Band bottom of a rectangular array of antidots with plane group p2mg

A particle in the infinite continuum has H = −∇²/(4π²) + V. The cell is spanned by perpendicular vectors of lengths 1 and 0.8. With centres in fractional coordinates, V = 8 in squares of side 0.2 (parallel to the axes) centred at (0, 1/4), (0, 3/4), (1/2, 1/4) and (1/2, 3/4); V = 8 in squares of side 0.14 (parallel to the axes) centred at (1/4, 0.6) and (3/4, 0.4); and V = 0 elsewhere. Bound its least energy E₀.

Bounds are rounded outwards (lower ones down, upper ones up), and each term in a sum's upper bound is rounded up. Percentage widths come from the printed numbers.

The squares fill f = 4×0.2²/0.8 ≈ 0.2000 and 2×0.14²/0.8 ≈ 0.04900 of the cell. So ⟨V⟩ ≈ 1.9920, its variance is σ² ≈ 11.968, and 0 ≤ E₀ ≤ 1.992. Wave vectors are listed in the reciprocal basis, so exp(2πi G·r) is periodic for integers G = (h, j), and |G|² = h² + 1.5625j². The ground state is periodic, and every wave but the constant has kinetic energy t = |G|² ≥ 1. Temple's bound fails, since 1 doesn't exceed ⟨V⟩. Capping all those t at 1 lowers H to 1 + V minus the projector on the constant. So E is a lower bound if 1 + V − E is positive, with harmonic mean at least 1. At E = 0.227 that mean is 1/(0.2/8.773 + 0.049/8.773 + 0.751/0.773) ≈ 1.0001.

The Fourier coefficients are V(G) = Σ V f F S, where F is the product of sin x/x at x = π × side × each Cartesian component of G, and S is the mean of exp(−2πi G·r) over the centres. Let w sum |V(G)|² over a set of equivalent G, so that by Parseval the w total σ². Among the first shells, it vanishes for (1, 0) and (3, 0). Off the constant, H ≥ t, so by the Schur complement any E below 1 with Σ w/(t − E) ≤ ⟨V⟩ − E is a lower bound. Try E = 0.222, with F and w calculated from unrounded values:

G | count | t | F | S | w | w/(t − 0.222) ≤
(0, 1) | 2 | 1.5625 | 0.900, 0.950 | 0, −0.809 | 0.1817 | 0.1356
(1, 1) | 4 | 2.5625 | 0.842, 0.920 | 0, 0.588 | 0.1798 | 0.0769
(2, 0) | 2 | 4 | 0.757, 0.876 | 1, −1 | 1.5053 | 0.3985
(2, 1) | 4 | 5.5625 | 0.681, 0.832 | 0, 0.809 | 0.2788 | 0.0523
(0, 2) | 2 | 6.25 | 0.637, 0.810 | −1, 0.309 | 1.6944 | 0.2811
(1, 2) | 4 | 7.25 | 0.596, 0.784 | 0, −0.951 | 0.3421 | 0.0487

The remaining 7.7859, or 65% of σ², has t ≥ 10.25 and adds at most 0.7765. The total, 1.7696, is under ⟨V⟩ − E ≥ 1.7699, so E₀ ≥ 0.222, which is worse than 0.227.

Now keep all waves below t = Λ, and write [g] for a function's matrix in them. Schur's bound subtracts ([V²] − [V]²)/(Λ − E) from [V]. Capping the kinetic energy at Λ replaces [V] by [1/(Λ + V − E)]⁻¹ − Λ + E, since a positive g is at least [1/g]⁻¹. Either way, E is a lower bound if t plus that matrix has no eigenvalue below E.

waves | Λ | Ritz (upper) | Schur | capped | width/(⟨V⟩ − E₀) | time
1 | 1 | 2.00 | −2.00 | 0.22 | 196% | 3 ms
9 | 4 | 1.76 | −0.56 | 0.68 | 119% | 3 ms
23 | 10.25 | 1.21 | 0.83 | 0.97 | 26% | 4 ms
71 | 29 | 1.099 | 1.042 | 1.051 | 5.3% | 9 ms
199 | 80.6 | 1.087 | 1.075 | 1.076 | 1.2% | 45 ms
603 | 239 | 1.0841 | 1.0817 | 1.0818 | 0.25% | 0.5 s

So 1.0818 ≤ E₀ ≤ 1.0841. From 71 waves on, the width falls about as Λ^−1.4. The Ritz state has kinetic energy 0.55, and 5.5% and 1.2% of its weight in the two sets of squares, which fill 20% and 4.9%.

Second-order perturbation theory has Σw/t ≈ 0.11629 + 0.07017 + 0.37633 + 0.05012 + 0.27110 + 0.04719, plus at most 0.7596. Its energy, in [0.301, 1.061], is provably too low.

At other strengths:

V scaled by | ⟨V⟩ | capped, one wave | E₀ from 199 waves
−1 | −1.992 | −7.274 | [−3.654, −3.626]
0.25 | 0.498 | 0.176 | [0.4201, 0.4213]
1 | 1.992 | 0.227 | [1.076, 1.087]
4 | 7.968 | 0.243 | [1.678, 1.729]